A sum of squares for spinless fermions on an open chain of four sites

The c are fermion operators, and n = c†c. There are N particles. Enclose the lowest eigenvalue E₀ of
  (a) H = 2n₁n₂ + 3n₂n₃ + 2n₃n₄ − (c†₁c₂ + c†₂c₃ + c†₃c₄ + h.c.); N = 2
  (b) H = 4n₁n₂ + 4n₂n₃ + 4n₃n₄ − (c†₁c₂ + 3c†₂c₃ + c†₃c₄ + h.c.); N = 2

Bounds are rounded outwards (lower ones down, upper ones up). Unless stated otherwise, percentages come from the rounded numbers as printed.

(a) The aim is to write the energy as a constant plus squares A†A, whose means cannot be negative. H is unchanged by complex conjugation and the site permutation (1 4)(2 3). Average the ground state over the group that these generate, and write ≃ between operators that then have equal means. Then H ≃ −4c†₁c₂ − 2c†₂c₃ + 4n₁n₂ + 3n₂n₃. Take
  A₁ = 5c₁ − 6c₂ + 2c₃ + 2n₂c₁ + 3n₂c₃ − 8n₃c₂ − 2n₄c₃
    A₁†A₁ = 25n₁ + 36n₂ + 4n₃ + 24n₁n₂ + 181n₂n₃ − 4n₃n₄ − 12n₂n₃n₄ − (30c†₁c₂ − 10c†₁c₃ + 12c†₂c₃ − 25n₂c†₁c₃ + 40n₃c†₁c₂ + 10n₄c†₁c₃ − 12n₄c†₂c₃ + 4n₂n₄c†₁c₃ + h.c.) ≃ 25n₁ + 40n₂ − 60c†₁c₂ + 20c†₁c₃ − 24c†₂c₃ + 20n₁n₂ + 181n₂n₃ + 24n₁c†₂c₃ − 20n₁c†₂c₄ + 50n₂c†₁c₃ − 80n₃c†₁c₂ − 12n₁n₂n₃ − 8n₁n₃c†₂c₄
  A₂ = 2c†₂ + 7c†₃ + 5c†₄ − n₁c†₂ − 3n₂c†₃ + 2n₃c†₄
    A₂†A₂ = 78 − 3n₁ − 37n₂ − 25n₃ − 25n₄ + 3n₁n₂ + 33n₂n₃ − 24n₃n₄ − (8c†₂c₃ + 10c†₂c₄ + 49c†₃c₄ − 4n₁c†₂c₃ − 5n₁c†₂c₄ − 21n₂c†₃c₄ + 4n₃c†₂c₄ − 2n₁n₃c†₂c₄ + h.c.) ≃ 78 − 28n₁ − 62n₂ − 98c†₁c₂ − 20c†₁c₃ − 16c†₂c₃ − 21n₁n₂ + 33n₂n₃ + 8n₁c†₂c₃ + 10n₁c†₂c₄ − 8n₂c†₁c₃ + 42n₃c†₁c₂ + 4n₁n₃c†₂c₄
  A₃ = 3 − 2n₁ − 5n₂ − c†₁c₂ + c†₂c₁ + c†₂c₃ − c†₃c₂ + 2n₃n₄
    A₃†A₃ = 9 − 7n₁ − 3n₂ + n₃ + 18n₁n₂ − 2n₂n₃ + 16n₃n₄ − 8n₁n₃n₄ − 20n₂n₃n₄ − (3c†₁c₂ − c†₁c₃ + 5c†₂c₃ + 2n₂c†₁c₃ + 2n₄c†₂c₃ + h.c.) ≃ 9 − 7n₁ − 2n₂ − 6c†₁c₂ + 2c†₁c₃ − 10c†₂c₃ + 34n₁n₂ − 2n₂n₃ − 4n₁c†₂c₃ − 4n₂c†₁c₃ − 20n₁n₂n₃ − 8n₁n₂n₄
  (Σn − 2) ≃ −2 + 2n₁ + 2n₂, whose mean is 0
Let W = A₁†A₁ + 2A₂†A₂ + 10A₃†A₃ + 52(Σn − 2), and compare it with the energy term by term:
operator | coefficient in W | in 80H
c†₁c₂ | −60 + 2·(−98) + 10·(−6) = −316 | −320
c†₂c₃ | −24 + 2·(−16) + 10·(−10) = −156 | −160
n₁n₂ | 20 + 2·(−21) + 10·34 = 318 | 320
n₂n₃ | 181 + 2·33 + 10·(−2) = 227 | 240
n₁ | 25 + 2·(−28) + 10·(−7) + 52·2 = 3 | 0
n₃c†₁c₂ | −80 + 2·42 = 4 | 0
n₂c†₁c₃ | 50 + 2·(−8) + 10·(−4) = −6 | 0
c†₁c₃ | 20 + 2·(−20) + 10·2 = 0 | 0
n₁c†₂c₄ | −20 + 2·10 = 0 | 0
n₂ | 40 + 2·(−62) + 10·(−2) + 52·2 = 0 | 0
n₁c†₂c₃ | 24 + 2·8 + 10·(−4) = 0 | 0
n₁n₃c†₂c₄ | −8 + 2·4 = 0 | 0
n₁n₂n₃ | −12 + 10·(−20) = −212 | 0
n₁n₂n₄ | 10·(−8) = −80 | 0
1 | 2·78 + 10·9 + 52·(−2) = 142 | 0
So 80H ≃ W − 142 − 3n₁ − 4c†₁c₂ − 4c†₂c₃ + 2n₁n₂ + 13n₂n₃ + 6n₂c†₁c₃ − 4n₃c†₁c₂ + 212n₁n₂n₃ + 80n₁n₂n₄. As ⟨W⟩ ≥ 0 and products of n's have means in [0, 1] and the other terms in [−½, ½], E₀ ≥ (−142 − 3 − 2 − 2 − 3 − 2)/80 = −1.925.

For an upper bound, take the state (unnormalized; a ket lists its sites' occupations, and its own creation operators stand in the order of those sites):
  |1100⟩ + 4|1010⟩ + 4|1001⟩ + 2|0110⟩ + 4|0101⟩ + |0011⟩ on sites 1, 2, 3 and 4, with ⟨c†₁c₂⟩ = ⟨c†₃c₄⟩ = 4/9, ⟨c†₂c₃⟩ = 4/27, ⟨n₁n₂⟩ = ⟨n₃n₄⟩ = 1/54, ⟨n₂n₃⟩ = 2/27
This gives −4·(4/9) − 2·(4/27) = −56/27 from the hopping and 4·(1/54) + 3·(2/27) = 8/27 from the interaction. So ⟨H⟩ = −16/9 ≤ −1.7777.

Hence −1.925 ≤ E₀ ≤ −1.7777, a gap of 7.1% of the energy that the trial state gains by hopping (2.074). Numerically (uncertified) E₀ ≈ −1.7949, so the lower bound has 88% of the slack. Of the unrounded lower bound's slack in the ground state, in shares rounded to add up, the squares in turn hold 3%, 5%, 17%, and the leftover terms 75%.

(b) Average as before. Then H ≃ −4c†₁c₂ − 6c†₂c₃ + 8n₁n₂ + 4n₂n₃. Take
  A₁ = 4c₁ − 3c₂ + 3n₁c₂ − 4n₂c₁ − 9n₃c₂
    A₁†A₁ = 16n₁ + 9n₂ − 25n₁n₂ + 135n₂n₃ − 54n₁n₂n₃ − (12c†₁c₂ + 36n₃c†₁c₂ + h.c.) ≃ 16n₁ + 9n₂ − 24c†₁c₂ − 25n₁n₂ + 135n₂n₃ − 72n₃c†₁c₂ − 54n₁n₂n₃
  A₂ = 3c†₂ + 2n₁c†₂ + 4n₂c†₁ − 3n₃c†₂
    A₂†A₂ = 9 + 16n₁ + 7n₂ − 9n₃ − 32n₁n₂ − 12n₁n₃ + 9n₂n₃ + 12n₁n₂n₃ − (20c†₁c₂ − 12n₃c†₁c₂ + h.c.) ≃ 9 + 16n₁ − 2n₂ − 40c†₁c₂ − 32n₁n₂ − 12n₁n₃ + 9n₂n₃ + 24n₃c†₁c₂ + 12n₁n₂n₃
  A₃ = 3n₂ − n₃ − 6c†₂c₃ + 4c†₃c₂ + 8n₁n₂ − 9n₃n₄
    A₃†A₃ = 25n₂ + 37n₃ + 112n₁n₂ − 58n₂n₃ + 99n₃n₄ − 16n₁n₂n₃ − 54n₂n₃n₄ − 144n₁n₂n₃n₄ − (22c†₂c₃ + 48n₁c†₂c₃ + 36n₄c†₂c₃ + h.c.) ≃ 62n₂ − 44c†₂c₃ + 211n₁n₂ − 58n₂n₃ − 168n₁c†₂c₃ − 70n₁n₂n₃ − 144n₁n₂n₃n₄
  A₄ = 3c†₂c†₄ + 7c†₃c†₄ (a Q condition, as squares of pairs c†c† are called)
    A₄†A₄ = 58 − 9n₂ − 49n₃ − 58n₄ + 9n₂n₄ + 49n₃n₄ − (21c†₂c₃ − 21n₄c†₂c₃ + h.c.) ≃ 58 − 58n₁ − 58n₂ − 42c†₂c₃ + 49n₁n₂ + 9n₁n₃ + 42n₁c†₂c₃
  (Σn − 2) ≃ −2 + 2n₁ + 2n₂, whose mean is 0
Let W = A₁†A₁ + 3A₂†A₂ + A₃†A₃ + 4A₄†A₄ + 84(Σn − 2):
operator | in W | in 36H
c†₁c₂ | −24 + 3·(−40) = −144 | −144
c†₂c₃ | −44 + 4·(−42) = −212 | −216
n₁n₂ | −25 + 3·(−32) + 211 + 4·49 = 286 | 288
n₂n₃ | 135 + 3·9 − 58 = 104 | 144
n₁ | 16 + 3·16 + 4·(−58) + 84·2 = 0 | 0
n₃c†₁c₂ | −72 + 3·24 = 0 | 0
n₂ | 9 + 3·(−2) + 62 + 4·(−58) + 84·2 = 1 | 0
n₁n₂n₃ | −54 + 3·12 − 70 = −88 | 0
n₁n₃ | 3·(−12) + 4·9 = 0 | 0
n₁c†₂c₃ | −168 + 4·42 = 0 | 0
n₁n₂n₃n₄ | −144 | 0
1 | 3·9 + 4·58 + 84·(−2) = 91 | 0
So 36H ≃ W − 91 − n₂ − 4c†₂c₃ + 2n₁n₂ + 40n₂n₃ + 88n₁n₂n₃ + 144n₁n₂n₃n₄. Thus E₀ ≥ (−91 − 1 − 2)/36 = −47/18 ≥ −2.6112.

For an upper bound, take the state:
  2|1100⟩ + 4|1010⟩ + 3|1001⟩ + |0110⟩ + 4|0101⟩ + 2|0011⟩ on sites 1, 2, 3 and 4, with ⟨c†₁c₂⟩ = ⟨c†₂c₃⟩ = ⟨c†₃c₄⟩ = 8/25, ⟨n₁n₂⟩ = ⟨n₃n₄⟩ = 2/25, ⟨n₂n₃⟩ = 1/50
This gives −10·(8/25) = −16/5 from the hopping and 8·(2/25) + 4·(1/50) = 18/25 from the interaction. So ⟨H⟩ = −2.48.

Hence −2.6112 ≤ E₀ ≤ −2.48, a gap of 4.1% of the energy that the trial state gains by hopping (3.2). Numerically E₀ ≈ −2.4951, so the lower bound has 88% of the slack. The squares hold 1%, 13%, 18%, 2%, and the leftover terms 66%.